Temple's bound with a proved gap for a 16-site piece of the square lattice in the Hubbard model

The sites, with one orbital each, lie on a square grid:

 1   2   3   4
 5   6   7   8   9
10  11          12
    13  14  15  16

The 20 nearest-neighbour bonds are 1–2–3–4, 5–6–7–8–9, 10–11, 13–14–15–16, 1–5, 2–6, 3–7, 4–8, 5–10, 6–11, 9–12, 11–13 and 12–16. The Hamiltonian is H = −t Σ hᵢⱼ + U Σ nᵢ↑nᵢ↓, where hᵢⱼ = Σσ (c†ᵢσ cⱼσ + h.c.) hops along a bond. Here t = 1 and U = 4, so energies are in units of t.

With four electrons and total spin 0, this finite lattice model has 5,440 multiplets, with energies E₀ ≤ E₁ ≤ …. We bound E₀ from both sides, using only products of the Hamiltonian with vectors.

Bounds are rounded outwards: lower ones (including Temple's ρ) down, and upper ones (the mean energies) up. Differences and percentages come from the printed numbers.

Temple's inequality says that a state with mean energy m and variance σ² gives E₀ ≥ m − σ²/(ρ − m), provided that m < ρ ≤ E₁. It follows from ⟨(H − E₀)(H − ρ)⟩ ≥ 0. A Ritz value for E₁ is an upper bound, so it can't serve as ρ. But the repulsion is positive, so no level Eⱼ falls as U grows, and at U = 0 all are known. The one-electron levels are ±2.8400, ±2.0856, ±1.8665, ±1.3411, ±1.2501, ±0.6122, ±0.4791 and ±0.3679. Listing their occupations from the lowest up, the free singlets begin:

level | occupations | energy
E₀ | 22 | −9.8512
E₁ | 211 | −9.6321
E₂ | 202 | −9.4130
E₃ | 2101 | −9.1067
E₄ | 21001 | −9.0157
E₅ | 2011 | −8.8876

The free E₁ gives ρ = −9.633, but at U = 4 the best trial state has m = −9.0864559, which is above it. So start from E₄ ≥ −9.016 and raise U in steps, with the start and the steps planned from the numerical low spectrum up to the final U. Eⱼ ≥ x means that at most j levels lie below x, so finding i of them in a window under x leaves at most j − i below the window, there and at all larger U. Residuals verify each value to 10⁻⁴ (0.06 s in all, without the planning).

U | known | eigenvalues found below that | conclusion
0.25 | E₄ ≥ −9.016 | −9.0287 | E₃ ≥ −9.029
1.85 | E₃ ≥ −9.029 | −9.03295 | E₂ ≥ −9.034
4 | E₂ ≥ −9.034 | −9.0504 | E₁ ≥ −9.051

So ρ = −9.051 is valid at U = 4, whereas such a chain from E₂ or E₃ is estimated to end near −9.42 or −9.12. The trial states are Lanczos vectors grown from the free ground singlet, which has Σ⟨nᵢ↑nᵢ↓⟩ = 0.00663 + 0.01788 + 0.03656 + 0.02669 + 0.03785 + 0.06288 + 0.04136 + 0.06279 + 0.01017 + 0.01794 + 0.03368 + 0.00134 + 0.00300 + 0.00016 + 0.0000005 + 0.00006 ≈ 0.35899, and so m ≈ −9.8512 + 4×0.35899. The tridiagonal matrix begins with −8.42, 0.04, 1.92, 4.43, 0.90 on its diagonal and 2.13, 3.32, 6.70, 5.38 beside it. Lehmann's bound is Temple's for the vector of the same Krylov space that makes it highest. Widths are shares of the 0.671 that m gains in all.

Lanczos steps | m ≥ E₀ | σ² | ρ − m | Temple | width | Lehmann | width
0 | −8.415 | 4.53 | −0.636 | no bound | – | no bound | –
1 | −8.920 | 0.588 | −0.131 | no bound | – | no bound | –
2 | −8.980 | 0.272 | −0.071 | no bound | – | no bound | –
3 | −9.011 | 0.0980 | −0.040 | no bound | – | no bound | –
4 | −9.025 | 0.0668 | −0.026 | no bound | – | no bound | –
6 | −9.042 | 0.0287 | −0.009 | no bound | – | no bound | –
8 | −9.050 | 0.0144 | −0.001 | no bound | – | no bound | –
10 | −9.055344 | 0.00875 | 0.004344 | −11.07 | 300% | −9.93 | 130%
12 | −9.05805 | 0.00572 | 0.00705 | −9.87 | 121% | −9.32 | 39%
15 | −9.06113 | 0.00474 | 0.01013 | −9.53 | 70% | −9.157 | 14%
20 | −9.0637 | 0.00386 | 0.0127 | −9.37 | 46% | −9.091 | 4.1%
25 | −9.0782 | 0.0204 | 0.0272 | −9.83 | 112% | −9.0877 | 1.4%
30 | −9.08610 | 0.00117 | 0.03510 | −9.120 | 5.1% | −9.0874 | 0.19%
40 | −9.0864559 | 0.0000019 | 0.0354559 | −9.086510 | 0.0081% | −9.086482 | 0.0039%

Taking E₀ ≈ −9.0864559, after 30 steps the upper bound is off by 0.00036 and Temple's by 0.034. The inequality allows the admixed states to sit at ρ, 0.0355 above E₀, while their typical excitation energy σ²/(m − E₀) is 0.00117/0.00036 ≈ 3.3. Temple's last bound is −9.086510, and Lehmann's best gives −9.086482 ≤ E₀ ≤ −9.0864559. This singlet is nondegenerate, with the next at least 0.0354559 higher.